The anatomy of a DQG certificate for borylborane (H₂BBH₂), (8e, 10o)

The model geometry is D2d, with these bond lengths in Å: B1–B2 1.65; B1–H1, B1–H2, B2–H3, B2–H4 1.21. Angle: H1–B1–B2 122°. Dihedral: H1–B1–B2–H3 90°. H is the Coulomb Hamiltonian of 8 electrons in the 10 natural orbitals of a ¹A₁ CASSCF/cc-pVDZ solution, with 3 inner orbitals (3 a₁) kept full. This finite model is defined by its integrals in double precision, and its lower bounds say nothing about the continuum.

Orbitals (C2v labels; main atomic weights):
1 (b₁): σ(B1–H1, B1–H2); B1 2p 50%, H1/H2 1s 47%
2 (b₂): σ(B2–H3, B2–H4); B2 2p 50%, H3/H4 1s 47%
3 (a₁): σ(B–H); H 1s 48%, B 2s 29%
4 (a₁): σ(B–H); H 1s 53%, B 2p 24%
5 (a₁): σ*(B–B, B–H); H 1s 50%, B 2s 35%
6 (a₁): σ*(B–H); H 1s 45%, B 2s 35%
7 (b₁): σ*(B1–H1, B1–H2); H1/H2 1s 51%, B1 2p 41%
8 (b₂): σ*(B2–H3, B2–H4); H3/H4 1s 51%, B2 2p 41%
9 (b₁): B2 2p
10 (b₂): B1 2p

The determinant Φ with occupations |2222000000⟩ lies at −51.6361 hartree. E is H's lowest singlet eigenvalue, in millihartree (mEh) from there, and −E will be called the correlation energy. Which spin and symmetry blocks of the D, Q and G conditions carry the lower bound, and which squares hold its slack?

Energy bounds are rounded outwards (lower ones down, upper ones up). The gaps and percentages that follow come from the printed numbers, except the channels' shares in Φ and Ψ, which are rounded to add up to 100%.

⟨H⟩ is linear in the one- and two-electron density matrices (the moments), so its minimum under conditions that every state obeys is a lower bound, here certified in interval arithmetic. The minimizing moments are called the optimum. With annihilators a, occupations n = a†a and their total N, ⟨B†B⟩ ≥ 0 for any linear combination B of monomials aa (D), a†a† (Q) or a†a (G). The moments are spin-invariant, and obey the sum rules ⟨X(N − 8)⟩ = ⟨XS_z⟩ = 0 for X = 1 or a†a. So the 8 electrons form 10 singlet and 18 triplet pairs, and the 12 holes 21 and 45. The singlet operators are P(p,q) = (a_p↑a_q↓ + a_q↑a_p↓)/√2, P(p,p) = a_p↑a_p↓ and C(p,q) = (a†_p↑a_q↑ + a†_p↓a_q↓)/√2, and the triplets are represented by R(p,q) = a_p↑a_q↑ and M(p,q) = a†_p↑a_q↓. Each condition thus splits into a singlet and a triplet channel, which are matrices with a row for each operator.

Full CI (3,588 ¹A₁ functions) gives a state Ψ with the leading weights |2222000000⟩ 0.959, |0222002000⟩ 0.0036, |2022000200⟩ 0.0036, |2211110000⟩ 0.0030, |1212101000⟩ 0.0021, |2112100100⟩ 0.0021 and occupations 1.980, 1.980, 1.978, 1.978, 0.018, 0.017, 0.017, 0.017, 0.007, 0.007. Ψ proves E ≤ −65.84 and is numerically exact, so a lower bound's gap to that is its own slack. DQG gives E ≥ −71.84 in 0.4 s, a gap of 6.00 mEh, or 9.1% of the correlation energy.

The multipliers found write H − L = Σ w B†B, with L the bound and w ≥ 0 in mEh, up to the sum rules and the spin average. So in Φ the squares add up to −L = 71.84 mEh. These are the largest, with the leading terms of each normalized B (all such details are uncertified).
block | terms of B that annihilate Φ | its other terms | w | ⟨B†B⟩ in Φ | product
G singlet A₁ | 0.50 C(1,7) + 0.50 C(2,8) − 0.48 C(3,5) + … | 0.07 C(7,1) + 0.07 C(8,2) − 0.06 C(5,3) + 0.06 C(6,4) + … | 793 | 0.017 | 13.5
G singlet A₁ | 0.50 C(1,7) − 0.50 C(2,8) + 0.45 C(4,5) + … | 0.07 C(1,1) − 0.07 C(2,2) + 0.05 C(5,4) − 0.05 C(6,3) + 0.04 C(7,1) + … | 706 | 0.0089 | 6.28
D singlet A₁ | 0.67 P(9,9) + 0.67 P(10,10) + 0.14 P(6,6) + … | 0.06 P(3,3) + 0.06 P(4,4) + 0.03 P(1,1) + 0.03 P(2,2) | 575 | 0.0085 | 4.89
G triplet A₁ | 0.48 M(4,6) + 0.46 M(1,7) + 0.46 M(2,8) + … | −0.06 M(6,4) − 0.06 M(7,1) − 0.06 M(8,2) + 0.05 M(5,3) + 0.01 M(9,1) + … | 350 | 0.012 | 4.20
That is 40% of the sum.

In Ψ they add up to the gap, and the bound would be exact if every B annihilated Ψ. These are the largest there.
block | terms of B that annihilate Φ | its other terms | w | ⟨B†B⟩ in Ψ | product
G singlet B₁ | 0.49 C(3,1) − 0.42 C(3,9) − 0.42 C(4,1) + … | −0.02 C(9,3) − 0.02 C(9,4) + … | 216 | 0.0025 | 0.540
G singlet B₂ | 0.49 C(3,2) + 0.42 C(3,10) + 0.42 C(4,2) + … | 0.02 C(10,3) − 0.02 C(10,4) + … | 216 | 0.0025 | 0.540
G singlet A₁ | 0.33 C(3,4) + 0.33 C(9,9) − 0.33 C(10,10) + … | −0.24 C(1,1) + 0.24 C(2,2) + … | 1156 | 0.00026 | 0.301
G triplet A₁ | 0.48 M(4,6) + 0.46 M(1,7) + 0.46 M(2,8) + … | −0.06 M(6,4) − 0.06 M(7,1) − 0.06 M(8,2) + 0.05 M(5,3) + 0.01 M(9,1) + … | 350 | 0.00073 | 0.256
That is 27% of the sum.

Each channel's share of those two sums, over all its squares before rounding, and the bound without it:
channel | rows | in Φ | in Ψ | E ≥ without it | factor on the gap
D singlet | 55 | 24% | 13% | −79.85 | ×2.34
D triplet | 45 | < 1% | 15% | −75.87 | ×1.67
Q singlet | 55 | 15% | 5% | −74.33 | ×1.42
Q triplet | 45 | < 1% | < 1% | −71.84 | ×1.00
G singlet | 100 | 42% | 51% | −522 | ×76.0
G triplet | 100 | 19% | 16% | −82.33 | ×2.75

Without the G singlet, the optimum violates G, for example on orbitals 1 [σ(B1–H1, B1–H2)], 2 [σ(B2–H3, B2–H4)], 5 [σ*(B–B, B–H)] and 6 [σ*(B–H)]. Take B₁ = n₁↑, B₂ = n₂↑ and B₃ = a†₅↓a₆↓.
rounded mean of | Ψ | optimum
B₁†B₁ = n₁↑ | 0.990 | 0.515
B₂†B₂ = n₂↑ | 0.990 | 0.515
B₃†B₃ = (1−n₅↓)n₆↓ = n₆↓ − n₅↓n₆↓ | 0.009 | 0.126
B₁†B₂ = n₁↑n₂↑ | 0.980 | 0.568
B₁†B₃ = n₁↑a†₅↓a₆↓ | −0.002 | −0.236
B₂†B₃ = n₂↑a†₅↓a₆↓ | 0.002 | 0.236
For B = B₁ − B₂ + B₃, the last column gives ⟨B†B⟩ = 0.515 + 0.515 + 0.126 − 2×0.568 − 2×0.236 − 2×0.236 = −0.924, against 0.021 in Ψ.

Without the G triplet, the optimum violates G, for example on orbitals 3, 4 [σ(B–H)]. Take B₁ = a†₄↑a₃↓ and B₂ = a†₃↑a₄↓.
rounded mean of | Ψ | optimum
B₁†B₁ = n₃↓(1−n₄↑) = n₃↓ − n₃↓n₄↑ | 0.007 | −0.002
B₂†B₂ = (1−n₃↑)n₄↓ = n₄↓ − n₃↑n₄↓ | 0.007 | −0.002
B₁†B₂ = a†₃↓a₄↑a†₃↑a₄↓ = −a†₃↑a†₃↓a₄↓a₄↑ | −0.004 | −0.008
The last column's −0.002 for B₁ is already impossible, and the cross term makes it worse. For B = B₁ + B₂, ⟨B†B⟩ = −0.002 − 0.002 − 2×0.008 = −0.020, against 0.006 in Ψ.

Without the D singlet, the optimum violates D, for example on orbitals 1 [σ(B1–H1, B1–H2)] and 7 [σ*(B1–H1, B1–H2)]. Take B₁ = a₁↓a₁↑ and B₂ = a₇↓a₇↑.
rounded mean of | Ψ | optimum
B₁†B₁ = n₁↑n₁↓ | 0.9861 | 0.9830
B₂†B₂ = n₇↑n₇↓ | 0.0046 | 0.0032
B₁†B₂ = a†₁↑a†₁↓a₇↓a₇↑ | −0.0608 | −0.0797
In the last column the cross term's size exceeds the Cauchy–Schwarz limit √(0.9830×0.0032) = 0.0561. For B = B₁ + 9B₂, ⟨B†B⟩ = 0.9830 + 81×0.0032 − 18×0.0797 = −0.1924, against 0.2643 in Ψ.

Without the D triplet, the optimum violates D, for example on orbitals 1 [σ(B1–H1, B1–H2)], 3, 4 [σ(B–H)], 5 [σ*(B–B, B–H)], 6 [σ*(B–H)] and 7 [σ*(B1–H1, B1–H2)]. Take B₁ = a₅↑a₄↑, B₂ = a₆↑a₃↑ and B₃ = a₇↑a₁↑.
rounded mean of | Ψ | optimum
B₁†B₁ = n₄↑n₅↑ | 0.0066 | 0.0029
B₂†B₂ = n₃↑n₆↑ | 0.0063 | 0.0024
B₃†B₃ = n₁↑n₇↑ | 0.0026 | 0.0001
B₁†B₂ = a†₄↑a†₅↑a₆↑a₃↑ | 0.0028 | 0.0028
B₁†B₃ = a†₄↑a†₅↑a₇↑a₁↑ | −0.0015 | −0.0009
B₂†B₃ = a†₃↑a†₆↑a₇↑a₁↑ | 0.0014 | 0.0008
For B = B₁ − B₂ + B₃, the last column gives ⟨B†B⟩ = 0.0029 + 0.0024 + 0.0001 − 2×0.0028 − 2×0.0009 − 2×0.0008 = −0.0036, against 0.0041 in Ψ.

Without the Q singlet, the optimum violates Q, for example on orbitals 1 [σ(B1–H1, B1–H2)] and 7 [σ*(B1–H1, B1–H2)]. Take B₁ = a†₇↑a†₇↓ and B₂ = a†₁↑a†₁↓.
rounded mean of | Ψ | optimum
B₁†B₁ = (1−n₇↑)(1−n₇↓) = 1 − n₇↑ − n₇↓ + n₇↑n₇↓ | 0.9875 | 0.9878
B₂†B₂ = (1−n₁↑)(1−n₁↓) = 1 − n₁↑ − n₁↓ + n₁↑n₁↓ | 0.0061 | 0.0034
B₁†B₂ = a₇↓a₇↑a†₁↑a†₁↓ = a†₁↑a†₁↓a₇↓a₇↑ | −0.0608 | −0.0750
In the last column the cross term's size exceeds the Cauchy–Schwarz limit √(0.9878×0.0034) = 0.0580. For B = B₁ + 10B₂, ⟨B†B⟩ = 0.9878 + 100×0.0034 − 20×0.0750 = −0.1722, against 0.3815 in Ψ.

Dropping a single symmetry block of G gives these lower bounds, and factors on the gap.
symmetry | rows | singlet | triplet
A₁ | 34 | −520 (×75.7) | −80.69 (×2.48)
A₂ | 18 | −71.86 (×1.00) | −71.85 (×1.00)
B₁ | 24 | −76.61 (×1.80) | −72.19 (×1.06)
B₂ | 24 | −76.61 (×1.80) | −72.19 (×1.06)